Bounds on the spread of a π₁ hole in 2-aminooxazole

2-Aminooxazole, C₃H₄N₂O, has the SMILES Nc1ncco1, whose order numbers its heavy atoms. It is held planar, with these (y, z) in Å: N1 (0.01, 1.96), C2 (0.09, 0.60), N3 (1.17, −0.13), C4 (0.66, −1.43), C5 (−0.69, −1.41), O6 (−1.08, −0.08), H on N1 (0.86, 2.50), H on N1 (−0.88, 2.42). The other hydrogens lie on the outer bisectors, with C–H = 1.09 Å. Ĥ is the Coulomb Hamiltonian of 8 π electrons (36 more are frozen) in 6 orbitals: π₁² π₂² π₃² π₄² of Hartree–Fock (RHF) in cc-pVDZ, and the 2 virtual π combinations closest to the STO-3G space. Its rounded integrals define a finite-basis problem, not the continuum one. Energies are in eV, with totals counted from E(RHF) = −299.695 Eh. The Fock levels are π₁ −17.95 (50% on O6), π₂ −13.39 (55% on N1), π₃ −11.71 (36% on N3), π₄ −8.21 (37% on C5), π₅ 7.33 (36% on C2) and π₆ 9.40 (33% on C4). Percentages are uncertified weights of orbitals on atoms and, below, of vectors in excitations i → a of the RHF determinant (only the largest are listed).

ψ is the lowest of 105 ¹A′ states (in Cs). An electron is suddenly removed from π₁. Bound the probability F(t) that the ion is left less than t above ψ, from k Lanczos steps on the normalized hole state. Their diagonal and off-diagonal elements a_k and b_k are fixed by its first 2k energy moments (ψ comes from an untimed, verified diagonalization). Bounds are rounded outwards. Widths are taken from the printed bounds; other table entries, intermediate steps and diagnostics use unrounded values.

The π₁ spin orbital has occupation 0.9945, and its hole spreads over 210 ²A″ states with mean a₁ = 18.008, against Koopmans' 17.95. The variance, b₁² = 4.030², is 25% π₁ π₂ → π₅, 13% π₁ π₃ → π₅ and 12% π₂ π₄ → π₅. By Cantelli, F(10) ≤ 4.030²/(4.030² + 8.008²) ≈ 0.203 and F(34) ≥ 15.992²/(4.030² + 15.992²) ≈ 0.940.

With a₂ = 31.207 and b₂ = 9.117, the orthonormal polynomials at t = 22 are p₁ = 3.992/4.030 = 0.9906 and p₂ = (−9.207×0.9906 − 4.030)/9.117 = −1.4424. So a line at 22 can hold at most 1/(1 + 0.9906² + 1.4424²) ≈ 0.247. It does so when the Lanczos matrix is extended to 3×3 with the diagonal element 22 − 9.117×0.9906/(−1.4424) ≈ 28.3, which gives the rounded weights 0.7330 at 16.1, 0.2462 at 22 and 0.0208 at 39.4. By the Chebyshev–Markov–Stieltjes inequalities, its weight below t, without and with that line, encloses the true one: F(22) is in [0.732, 0.980]. No gap is needed.

The chain goes on with (a, b) = (34.8, 11.8), (44.7, 15.6), …, and 32 steps take 4 ms. The table bounds F(t), and its last row the most that any cell of a fine partition of the energy axis can hold:
t | k = 1 | k = 2 | k = 4 | k = 8 | k = 16 | k = 32
10 | [0, 0.203] | [0, 0.045] | [0, 0.005] | [0, 0.001] | [0, 0.001] | [0, 0.001]
14 | [0, 0.503] | [0, 0.248] | [0, 0.079] | [0, 0.039] | [0, 0.020] | [0, 0.001]
16 | [0, 0.802] | [0, 0.715] | [0, 0.679] | [0.003, 0.639] | [0.019, 0.561] | [0.076, 0.325]
18 | [0, 1] | [0.124, 0.964] | [0.428, 0.898] | [0.513, 0.864] | [0.623, 0.818] | [0.733, 0.758]
20 | [0.196, 1] | [0.546, 0.973] | [0.668, 0.941] | [0.715, 0.918] | [0.747, 0.895] | [0.786, 0.851]
22 | [0.495, 1] | [0.732, 0.980] | [0.758, 0.972] | [0.803, 0.952] | [0.842, 0.935] | [0.890, 0.920]
26 | [0.797, 1] | [0.856, 0.992] | [0.886, 0.986] | [0.910, 0.978] | [0.923, 0.971] | [0.937, 0.963]
34 | [0.940, 1] | [0.942, 1] | [0.963, 0.998] | [0.976, 0.992] | [0.981, 0.989] | [0.984, 0.988]
any one line | ≤ 1 | ≤ 0.95 | ≤ 0.84 | ≤ 0.74 | ≤ 0.65 | ≤ 0.46

Diagonalization (uncertified) finds the main lines 0.076 at 14.81 (53% π₄² → π₅), 0.24 at 16.00 (24% π₄² → π₆), 0.42 at 16.66 (40% π₁ hole) and 0.055 at 20.85 (14% π₂ π₄ → π₆). The widest interval left, at t = 16, is 0.004 eV from the line at 16.00. At k = 32, the moments prove that no state of the ion holds half of the π₁ hole, so the orbital picture fails for it.

For each hole, the same bounds on F at a window's two ends bound the weight in it:
hole | occupation | a₁ | b₁ | k | heaviest Ritz line | window | weight in it
π₁ | 0.994 | 18.01 | 4.03 | 32 | 0.405 at 16.69 | 15 to 19 | [0.656, 0.761]
π₂ | 0.996 | 13.36 | 3.78 | 32 | 0.848 at 12.20 | 10 to 14 | [0.849, 0.851]
π₃ | 0.984 | 12.04 | 3.77 | 32 | 0.894 at 11.01 | 9 to 13 | [0.895, 0.896]
π₄ | 0.970 | 8.83 | 3.03 | 32 | 0.936 at 8.15 | 6 to 10 | [0.935, 0.936]